The order of the low levels of He₄⁶⁺ (butterfly, R = 1.25 bohr)

Two electrons move in the continuum around fixed nuclei: two equilateral triangles of side R share the edge He(1)–He(2) and have their tips at He(3) and He(4), with a dihedral angle of 120°, where R = 1.25. In atomic units Ĥ = h₁ + h₂ + 1/r₁₂, with h = −∇²/2 − 2/r_He(1) − 2/r_He(2) − 2/r_He(3) − 2/r_He(4). Energies omit the nuclear repulsion, 5·4/1.25 + 4/1.875 ≈ 18.133. The point group is C2v, with He(1) at (0.63, 0, −0.27), He(2) at (−0.63, 0, −0.27), He(3) at (0, 0.94, 0.27) and He(4) at (0, −0.94, 0.27). Levels are numbered 1¹A₁, 2¹A₁, … in each sector. How much of their order can be proved?

Bounds are rounded outwards (lower ones down, upper ones up). Gaps come from the printed numbers.

The states of h below −1.48 are counted by the eigenvalues above 1 of its Birman–Schwinger kernel. Expanding that in 2024 Sturmians, with a bound on the rest, shows that eigenvalue number 30 is at most 0.972, so there are only 29: 12×a₁ + 7×b₂ + 7×b₁ + 3×a₂. Gaussian orbitals |i⟩ approximate those, and 5×a₁ + 3×b₂ + 3×b₁ + a₂ more allow for correlation. Bounds on their residuals prove h ≥ Σ eᵢ|i⟩⟨i| − 1.48(1 − P), where P projects on all 41. These are the main ones used below, with their radius about the centre of charge, their mean inverse distance from each kind of centre (which shows where they sit) and their e:

orbital | √⟨r²⟩ | ⟨1/r_He(1)⟩ | ⟨1/r_He(3)⟩ | e
1a₁ | 0.839 | 1.40 | 1.03 | −7.646
1b₂ | 1.13 | 0.85 | 1.44 | −5.982
1b₁ | 1.01 | 1.58 | 0.78 | −5.793
2a₁ | 1.16 | 1.05 | 1.16 | −5.179
3a₁ | 1.4 | 0.82 | 0.88 | −3.993
4a₁ | 1.7 | 0.75 | 0.65 | −3.482

Without repulsion a configuration has its bare energy, the sum of its e. A state with an electron outside P is only known to lie above −7.646 − 1.48 = −9.126, a ceiling on every bound from these orbitals. Bazley's projection restores part of the repulsion: by Cauchy–Schwarz, 1/r₁₂ is at least the operator that is (Q r₁₂ Q)⁻¹ on a set Q of configurations and 0 elsewhere, so that replacement lowers every level. Here Q holds all 1681 products, and the true Ĥ in the same space gives upper bounds (26 s). Each gap is relative to the level's distance below the one-electron ion at −7.641.

level | leading configuration (uncertified) | its bare energy | lower | upper | gap
1¹A₁ | (1a₁)² 98% | −7.646 − 7.646 = −15.292 | −14.225 | −14.176 | 0.75%
1³B₂ | 1a₁ 1b₂ over 99% | −7.646 − 5.982 = −13.628 | −12.905 | −12.887 | 0.34%
1³B₁ | 1a₁ 1b₁ over 99% | −7.646 − 5.793 = −13.439 | −12.663 | −12.641 | 0.44%
1¹B₂ | 1a₁ 1b₂ 97% | −7.646 − 5.982 = −13.628 | −12.596 | −12.540 | 1.1%
1¹B₁ | 1a₁ 1b₁ 96% | −7.646 − 5.793 = −13.439 | −12.274 | −12.190 | 1.8%
1³A₁ | 1a₁ 2a₁ over 99% | −7.646 − 5.179 = −12.825 | −12.068 | −12.045 | 0.52%
2¹A₁ | 1a₁ 2a₁ 89% | −7.646 − 5.179 = −12.825 | −11.903 | −11.855 | 1.1%
3¹A₁ | (1b₂)² 64% | −5.982 − 5.982 = −11.964 | −11.070 | −11.016 | 1.6%
1³A₂ | 1b₂ 1b₁ over 99% | −5.982 − 5.793 = −11.775 | −11.026 | −11.002 | 0.71%
1¹A₂ | 1b₂ 1b₁ 95% | −5.982 − 5.793 = −11.775 | −11.020 | −10.991 | 0.87%
2³A₁ | 1a₁ 3a₁ 98% | −7.646 − 3.993 = −11.639 | −10.934 | −10.913 | 0.64%
4¹A₁ | 1a₁ 3a₁ 59% | −7.646 − 3.993 = −11.639 | −10.797 | −10.742 | 1.8%
5¹A₁ | (1b₁)² 54% | −5.793 − 5.793 = −11.586 | −10.604 | −10.529 | 2.6%
3³A₁ | 1a₁ 4a₁ 97% | −7.646 − 3.482 = −11.128 | −10.517 | −10.502 | 0.52%
2³B₂ | 1b₂ 2a₁ 98% | −5.982 − 5.179 = −11.161 | −10.513 | −10.493 | 0.70%

The same calculation puts every other level at −10.405 or above, so exactly 8·1 + 7·3 = 29 states lie lower, counting each level's spin and spatial degeneracy. The proved order is 1¹A₁ < 1³B₂ < 1³B₁ < 1¹B₂ < 1¹B₁ < 1³A₁ < 2¹A₁ < {3¹A₁, 1³A₂, 1¹A₂} < 2³A₁ < 4¹A₁ < 5¹A₁ < {3³A₁, 2³B₂}, with overlapping enclosures in braces. Repulsion puts 1³B₁ below 1¹B₂, although 1a₁ 1b₁ starts 0.189 above 1a₁ 1b₂.

Separate Temple–Lehmann bounds with correlated Gaussians narrow 1¹A₁ to [−14.1800234, −14.1800042], 1³B₂ to [−12.8879100, −12.8878915] and 1³B₁ to [−12.6419502, −12.6419266].

Where one configuration makes up at least half of both a triplet and a singlet of the same symmetry, the best of these enclosures test Hund's rule. The means are those of the pure configuration in each spin:

configuration | levels | ⟨r₁₂⟩ | ⟨1/r₁₂⟩ | singlet − triplet | lower level
1a₁ 1b₂ | 1³B₂, 1¹B₂ | 1.51, 1.11 | 0.747, 1.16 | [0.2918915, 0.3479100] | triplet
1a₁ 1b₁ | 1³B₁, 1¹B₁ | 1.41, 0.989 | 0.802, 1.35 | [0.3679266, 0.4519502] | triplet
1a₁ 2a₁ | 1³A₁, 2¹A₁ | 1.44, 1.23 | 0.785, 1.10 | [0.142, 0.213] | triplet
1b₂ 1b₁ | 1³A₂, 1¹A₂ | 1.46, 1.44 | 0.776, 0.834 | [−0.018, 0.035] | undecided
1a₁ 3a₁ | 2³A₁, 4¹A₁ | 1.55, 1.46 | 0.743, 0.913 | [0.116, 0.192] | triplet